4 to 14 fermions held together by a logarithmic potential in one dimension

N identical fermions move in the one-dimensional continuum at zero total momentum, with H = Σpᵢ²/2m + Σv(rᵢⱼ) over all pairs and v(r) = ln r. Units are ħ = m = 1. They have two spin states. Bound the bottom E of the spectrum when these hold 2 + 2, 4 + 4, 5 + 5 or 7 + 7 particles.

Bounds are rounded outwards (lower ones down, upper ones up), with each boson energy in the summary rounded up. Gaps come from the printed numbers.

Pairs. At zero total momentum H is the sum over pairs of ap² + v with a = 2/N (Hall–Post), so an even pair is above that operator's lowest even level, and an odd pair above its lowest odd one. Even pairs outnumber odd ones by at most Σ(column − row) over the Young diagram whose columns are the spin populations.
Stars. H is also half the sum, over each choice of a central particle, of the others moving independently around it in ap² + v with a = 1/(N − 1) (Lévy-Leblond). They must fill its levels by Pauli's rule. Let Fₙ be the sum of the lowest n, and F′ₙ the same for particles that must vanish at the centre, which see each odd level twice. A spin state with n particles then contributes [(N − n)Fₙ + nF′ₙ₋₁]/2.
Upper bounds come from determinants of oscillator orbitals, the lowest being exp(−r²/2s). With Q quanta, their internal kinetic energy is (Q + (1/2)(N − 1))/2s, and their potential energy is a sum of Talmi integrals Iₖ, the means of v in the densities r²ᵏ exp(−r²/2s). As v is concave in r², any tangent α + λr² lies above it, and that solvable problem bounds E from the same side (envelope theory).

N = 2 + 2. At a = 1/2 the even and odd levels are at least −0.8765 and 0.6977. The diagram gives 0, so at least 3 of the 6 pairs are odd, and E ≥ 3 × (−0.8765) + 3 × 0.6977 ≥ −0.537. At a = 1/3 the lowest states are at or above −1.0792, 0.4950 and 0.9087, so E ≥ 2 F₂ + 2 F′₁ = 2 × (−0.5842) + 2 × 0.4950 ≥ −0.179. The determinant has Q = 2 and ⟨H⟩ = 1.75/s + (11/4)I₀ + (5/2)I₁ + (3/4)I₂. At s = 0.583, I₀, I₁, … ≈ −0.9050, 0.09503, 0.4284, so ⟨H⟩ ≈ 3.002 − 1.930 and E ≤ 1.072. The tangent at r = 1.17 has α ≈ −0.34300 and λ ≈ 0.36526, so E ≤ 6α + 3.5√(8λ) ≤ 3.925.

N = 4 + 4. At a = 1/4 the even and odd levels are at least −1.223 and 0.351. The diagram gives −8, so at least 18 of the 28 pairs are odd, and E ≥ 10 × (−1.223) + 18 × 0.351 ≥ −5.92. At a = 1/7 the lowest states are at or above −1.503, 0.071, 0.485, 0.874 and 1.089, so E ≥ 4 F₄ + 4 F′₃ = 4 × (−0.073) + 4 × 1.016 ≥ 3.77. The determinant has Q = 12 and ⟨H⟩ = 7.75/s + ⟨V⟩. At s = 0.554, ⟨H⟩ ≈ 13.99 − 0.55 and E ≤ 13.44. The tangent at r = 1.56 has α ≈ −0.05531 and λ ≈ 0.2055, so E ≤ 28α + 15.5√(16λ) ≤ 26.56.

N = 5 + 5. At a = 1/5 the even and odd levels are at least −1.335 and 0.239. The diagram gives −15, so at least 30 of the 45 pairs are odd, and E ≥ 15 × (−1.335) + 30 × 0.239 ≥ −12.86. At a = 1/9 the lowest states are at or above −1.629, −0.055, 0.359, 0.748, 0.963 and 1.191, so E ≥ 5 F₅ + 5 F′₄ = 5 × 0.386 + 5 × 1.386 ≥ 8.86. The determinant has Q = 20 and ⟨H⟩ = 12.25/s + ⟨V⟩. At s = 0.544, ⟨H⟩ ≈ 22.52 + 3.01 and E ≤ 25.53. The tangent at r = 1.72 has α ≈ 0.04232 and λ ≈ 0.1690, so E ≤ 45α + 24.5√(20λ) ≤ 46.95.

N = 7 + 7. At a = 1/7 the even and odd levels are at least −1.503 and 0.071. The diagram gives −35, so at least 63 of the 91 pairs are odd, and E ≥ 28 × (−1.503) + 63 × 0.071 ≥ −37.7. At a = 1/13 the lowest states are at or above −1.813, −0.239, 0.175, 0.564, 0.779, 1.007, 1.152 and 1.313, so E ≥ 7 F₇ + 7 F′₆ = 7 × 1.625 + 7 × 2.664 ≥ 30.0. The determinant has Q = 42 and ⟨H⟩ = 24.25/s + ⟨V⟩. At s = 0.533, ⟨H⟩ ≈ 45.5 + 18.2 and E ≤ 63.7. The tangent at r = 1.99 has α ≈ 0.1881 and λ ≈ 0.1263, so E ≤ 91α + 48.5√(28λ) ≤ 108.4.

Summary. The first bound puts every pair in the even level. The gap is between the best lower bound and the upper one, relative to the trial state's kinetic energy.
N | no Pauli rule | parity | stars | upper bound | gap
2 + 2 | −5.259 | −0.537 | −0.179 | 1.072 | 42% (stars)
4 + 4 | −34.25 | −5.92 | 3.77 | 13.44 | 69% (stars)
5 + 5 | −60.08 | −12.86 | 8.86 | 25.53 | 74% (stars)
7 + 7 | −136.8 | −37.7 | 30.0 | 63.7 | 74% (stars)
Subtracting the energy of a Gaussian state of as many bosons proves that antisymmetry costs at least −0.179 + 4.969 = 4.790 for N = 4, 3.77 + 32.89 = 36.66 for N = 8, 8.86 + 57.89 = 66.75 for N = 10 and 30.0 + 132.3 = 162.3 for N = 14.